¹⁴⁰Ce in the g7/2–d5/2–d3/2–h11/2–s1/2 shell model with a surface delta force

¹⁴⁰Ce is modelled as eight protons outside an inert ¹³²Sn core, in the finite basis of the orbits 0g7/2, 1d5/2, 1d3/2, 0h11/2 and 2s1/2 at ε = 0, 1, 2.4, 2.8 and 3 MeV. They interact only through the surface delta force −4πA δ(Ω₁₂), with all radial integrals set to 1 and A = 0.2 MeV. Bound the ground-state energy E, the lowest of 646,430 levels.

After allowing for any numerical error, bounds are rounded outwards (lower ones down, upper ones up). Gaps come from the printed numbers, and each set of other percentages is rounded to sum to 100%, counting any unlisted rest.

Some diagonal elements of the interaction V, in MeV:
g7/2–g7/2, J = 0, 2, 4, 6: −0.80, −0.19, −0.09, −0.05
g7/2–d5/2, J = 1…6: 0, −0.05, 0, −0.10, 0, −0.28
g7/2–d3/2, J = 2…5: −0.41, 0, −0.13, 0
d5/2–d5/2, J = 0, 2, 4: −0.60, −0.14, −0.06
d5/2–d3/2, J = 1…4: 0, −0.07, 0, −0.23
d3/2–d3/2, J = 0, 2: −0.40, −0.08
Between J = 0 pairs in g7/2, d5/2, d3/2, h11/2, s1/2, V ≈ [−0.80, −0.69, −0.57, −0.98, −0.40; −0.69, −0.60, −0.49, −0.85, −0.35; −0.57, −0.49, −0.40, −0.69, −0.28; −0.98, −0.85, −0.69, −1.20, −0.49; −0.40, −0.35, −0.28, −0.49, −0.20].

Average over all determinants of (g7/2)⁸. Pair counts times means of the unrounded V are 28·(−0.114) for g7/2–g7/2. With Σε = 0, this centroid gives E ≤ −3.19.

H is the sum over 28 pairs of V + (ε₁ + ε₂)/7, whose lowest eigenvalues are at least −2.746 (J = 0⁺), −1.198 (J = 2⁺), −0.592 (J = 4⁺) and −0.248 (J = 6⁺). So E ≥ 28·(−2.746) ≥ −76.89. By Yang's bound one pair state holds at most 8·26/(2·32) = 13/4 pairs, so filling the multiplets gives E ≥ (13/4)·(−2.746) + (65/4)·(−1.198) + (17/2)·(−0.592) ≥ −33.43.

Minimizing ⟨H⟩ over two-body density matrices that obey necessary conditions gives a lower bound. Coupled to good angular momentum, the matrix has 160 entries. D, Q and G require ⟨O†O⟩ ≥ 0 for O = aa, a†a† and a†a, and T1 and T2 require ⟨O†O + OO†⟩ ≥ 0 for a†a†a† and a†a†a, in blocks labelled by the rank and parity of O. Where a row's optimum clearly violates a block not yet imposed, one is named.
conditions | blocks, largest size | E ≥ | gap | violated eigenvalue | time
D | 17, 9 | −76.863 | 4325% | G(1⁺): −2.0 | 50 ms
DQ | 34, 9 | −76.863 | 4325% | G(1⁺): −2.0 | 0.1 s
DG | 37, 14 | −5.157 | 18% | T2(5/2⁺): −0.044 | 0.2 s
DQG | 54, 14 | −5.157 | 18% | T2(5/2⁺): −0.044 | 0.2 s
+T1 | 81, 37 | −5.156 | 18% | T2(5/2⁺): −0.036 | 1 s
+T2 | 112, 118 | −4.930 | 4.5% | – | 15 s
From above, Hartree–Fock (80 ms) gives −3.199, seniority 0 (49 states, 40 ms) gives −4.787 and diagonalization in the better parity sector (323,682 states, 14 s) gives −4.855. So −4.930 ≤ E ≤ −4.855 MeV, with the lower bound from the +T2 row, whose own certificate isn't printed. Gaps to that upper bound are shares of 1.665 MeV, the trial state's gain below the centroid.

In the trial state, the DQG certificate's squares make up its gap of 0.302 MeV (D 58%, G 42%). Of its 20 G blocks, these matter most. Listed, from unrounded values, are the lowest eigenvalue at the DQ optimum, the MeV lost if the block is dropped, its squares' value in the trial state, and the main transitions in its leading square.
block | eigenvalue | loss | value | transitions
(1⁺) | −2.01 | 3.1 | 0.02 | 86% h11/2→h11/2, 8% d5/2→d5/2
(3⁺) | −2.01 | 0.99 | 0.03 | 75% h11/2→h11/2, 11% d5/2→d5/2, 5% d5/2→g7/2
(5⁺) | −2.01 | 0.17 | 0.01 | 91% h11/2→h11/2, 6% g7/2→g7/2
(2⁻) | −1.55 | 0.15 | 0.01 | 95% h11/2→g7/2, 5% g7/2→h11/2
(2⁺) | −1.82 | 0.077 | 0.02 | 27% d3/2→g7/2, 16% s1/2→d3/2, 15% d3/2→d5/2
(4⁺) | −1.82 | 0.035 | 0.01 | 35% d5/2→g7/2, 25% s1/2→g7/2, 24% d3/2→d5/2
(4⁻) | −1.55 | 0.029 | 0.01 | 37% h11/2→g7/2, 31% h11/2→d3/2, 21% d3/2→h11/2
(6⁻) | −1.55 | 0.015 | 0.01 | 31% h11/2→g7/2, 22% h11/2→d5/2, 12% h11/2→s1/2

The orbits' occupations (uncertified), and the number of pairs in the fullest J = 0 state, with I the total spin:
optimum | g7/2 | d5/2 | d3/2 | h11/2 | s1/2 | pairs | ⟨I²⟩
DQ | 2.68 | 1.65 | 0.86 | 2.41 | 0.39 | 28.00 | −879.4
DQG | 6.24 | 1.10 | 0.19 | 0.41 | 0.07 | 2.00 | 0.01
+T1 | 6.23 | 1.10 | 0.18 | 0.41 | 0.07 | 2.00 | 0.01
+T2 | 6.21 | 1.16 | 0.18 | 0.39 | 0.06 | 2.03 | 0.5
Hartree–Fock | 8.00 | 0 | 0 | 0 | 0 | 1.00 | 0
seniority 0 | 6.07 | 1.26 | 0.19 | 0.42 | 0.06 | 2.14 | 0
diagonalization | 6.20 | 1.17 | 0.18 | 0.40 | 0.06 | 2.05 | 0.0

With ⟨H⟩ ≤ −4.85 added, the last rung proves that the lowest state has, on average, 5.58 to 6.81 nucleons in g7/2, 0.68 to 1.69 in d5/2, 0.05 to 0.36 in d3/2, 0.19 to 0.65 in h11/2 and 0.00 to 0.16 in s1/2. So g7/2 holds at least 1.19 fewer than the 8 of simple filling.